Local energies for the spin-1/2 XXZ model on a graph of five sites and five bonds

The bonds ⟨ij⟩ are 1–2, 2–3, 2–4, 2–5, 4–5. H = Σ J [Δ SᵢᶻSⱼᶻ − SᵢˣSⱼˣ − SᵢʸSⱼʸ], in the sector whose total Sᶻ is N below its maximum. Enclose the lowest eigenvalue E₀ for
  (a) N = 2; J = 4; Δ = 2
  (b) N = 2; J = 4 on 1–2, 2–3 and 8 elsewhere; Δ = 1
  (c) N = 2; J = 4 on 2–4, 2–5 and 8 elsewhere; Δ = 4

Bounds are rounded outwards (lower ones down, upper ones up). Percentages come from the rounded numbers as printed.

(a) No off-diagonal element is positive, so by Perron–Frobenius some ground state is nonnegative and has every symmetry. Up to the site permutations (1 3) and (4 5), the amplitudes (with their weights) are ψ₁ on ↓↓↑↑↑ (2), ψ₂ on ↓↑↓↑↑ (1), ψ₃ on ↓↑↑↓↑ (4), ψ₄ on ↑↓↑↓↑ (2), ψ₅ on ↑↑↑↓↓ (1). The weight w counts the configurations that share an amplitude. H is symmetric for the squared norm Σ wψ², and ⟨H⟩ = Σ wψ(Hψ)/Σ wψ². On the amplitudes, H acts as
  (Hψ)₁ = −2ψ₁ − 2ψ₂ − 4ψ₃
  (Hψ)₂ = −4ψ₁ + 2ψ₂
  (Hψ)₃ = −2ψ₁ − 4ψ₃ − 2ψ₄
  (Hψ)₄ = −4ψ₃ − 8ψ₄ − 2ψ₅
  (Hψ)₅ = −4ψ₄ + 2ψ₅
The row sums are −8, −2, −8, −14, −2, so E₀ ≥ −14 (Gershgorin).

For any positive ψ, the lowest level is a weighted average of the entry-by-entry ratios Hψ/ψ, as the overlap of ψ with that nonnegative ground state shows. So the least ratio is a lower bound (Barta), while ⟨H⟩ is an upper bound. ψ = (2, 1, 3, 6, 2) gives Hψ = (−18, −6, −28, −64, −20), with ratios of about −9, −6, −9.33, −10.67, −10. The least gives E₀ ≥ −32/3 ≥ −10.6667, and ⟨H⟩ = (−72 − 6 − 336 − 768 − 40)/(8 + 1 + 36 + 72 + 4) = −1222/121 ≤ −10.0991.

ψ = (4, 2, 7, 18, 6) gives Hψ = (−40, −12, −72, −184, −60), with ratios of about −10, −6, −10.29, −10.22, −10. The least gives E₀ ≥ −72/7 ≥ −10.2858, and ⟨H⟩ = (−320 − 24 − 2016 − 6624 − 360)/(32 + 4 + 196 + 648 + 36) = −2336/229 ≤ −10.2008.

ψ = (15, 5, 28, 72, 24) gives Hψ = (−152, −50, −286, −736, −240), with ratios of about −10.13, −10, −10.21, −10.22, −10. The least gives E₀ ≥ −92/9 ≥ −10.2223, and ⟨H⟩ = (−4560 − 250 − 32032 − 105984 − 5760)/(450 + 25 + 3136 + 10368 + 576) ≤ −10.2085.

Hence −10.2223 ≤ E₀ ≤ −10.2085, a gap of 0.33% of the trial energy's depth below the best unsymmetrized configuration (at −6). Numerically (uncertified) E₀ ≈ −10.2088, so the lower bound has 98% of the slack.

(b) Now
  (Hψ)₁ = −2ψ₁ − 2ψ₂ − 8ψ₃
  (Hψ)₂ = −4ψ₁ + 4ψ₂
  (Hψ)₃ = −4ψ₁ − 6ψ₃ − 2ψ₄
  (Hψ)₄ = −4ψ₃ − 8ψ₄ − 4ψ₅
  (Hψ)₅ = −8ψ₄
The row sums are −12, 0, −12, −16, −8, so E₀ ≥ −16.

ψ = (2, 1, 2, 3, 2) gives Hψ = (−22, −4, −26, −40, −24), with ratios of about −11, −4, −13, −13.33, −12. The least gives E₀ ≥ −40/3 ≥ −13.3334, and ⟨H⟩ = (−88 − 4 − 208 − 240 − 48)/(8 + 1 + 16 + 18 + 4) = −588/47 ≤ −12.5106.

ψ = (9, 3, 11, 19, 12) gives Hψ = (−112, −24, −140, −244, −152), with ratios of about −12.44, −8, −12.73, −12.84, −12.67. The least gives E₀ ≥ −244/19 ≥ −12.8422, and ⟨H⟩ = (−2016 − 72 − 6160 − 9272 − 1824)/(162 + 9 + 484 + 722 + 144) = −496/39 ≤ −12.7179.

ψ = (19, 5, 24, 43, 27) gives Hψ = (−240, −56, −306, −548, −344), with ratios of about −12.63, −11.2, −12.75, −12.74, −12.74. The least gives E₀ ≥ −51/4 = −12.75, and ⟨H⟩ = (−9120 − 280 − 29376 − 47128 − 9288)/(722 + 25 + 2304 + 3698 + 729) ≤ −12.7296.

Hence −12.75 ≤ E₀ ≤ −12.7296, a gap of 0.23% of the trial energy's depth below the best unsymmetrized configuration (at −4). Numerically E₀ ≈ −12.7303, so the lower bound has 97% of the slack.

(c) Now
  (Hψ)₁ = −4ψ₂ − 4ψ₃
  (Hψ)₂ = −8ψ₁
  (Hψ)₃ = −2ψ₁ − 12ψ₃ − 4ψ₄
  (Hψ)₄ = −8ψ₃ − 28ψ₄ − 2ψ₅
  (Hψ)₅ = −4ψ₄ + 16ψ₅
The row sums are −8, −8, −18, −38, 12, so E₀ ≥ −38.

ψ = (1, 1, 1, 4, 1) gives Hψ = (−8, −8, −30, −122, 0), with ratios −8, −8, −30, −30.5, 0. The least gives E₀ ≥ −61/2 = −30.5, and ⟨H⟩ = (−16 − 8 − 120 − 976)/(2 + 1 + 4 + 32 + 1) = −28.

ψ = (1, 1, 4, 17, 2) gives Hψ = (−20, −8, −118, −512, −36), with ratios of about −20, −8, −29.5, −30.12, −18. The least gives E₀ ≥ −512/17 ≥ −30.1177, and ⟨H⟩ = (−40 − 8 − 1888 − 17408 − 72)/(2 + 1 + 64 + 578 + 4) ≤ −29.9167.

ψ = (1, 1, 5, 22, 2) gives Hψ = (−24, −8, −150, −660, −56), with ratios −24, −8, −30, −30, −28. The least gives E₀ ≥ −30, and ⟨H⟩ = (−48 − 8 − 3000 − 29040 − 112)/(2 + 1 + 100 + 968 + 4) ≤ −29.9609.

Hence −30 ≤ E₀ ≤ −29.9609, a gap of 0.66% of the trial energy's depth below the best unsymmetrized configuration (at −24). Numerically E₀ ≈ −29.9814, so the upper bound has 52% of the slack.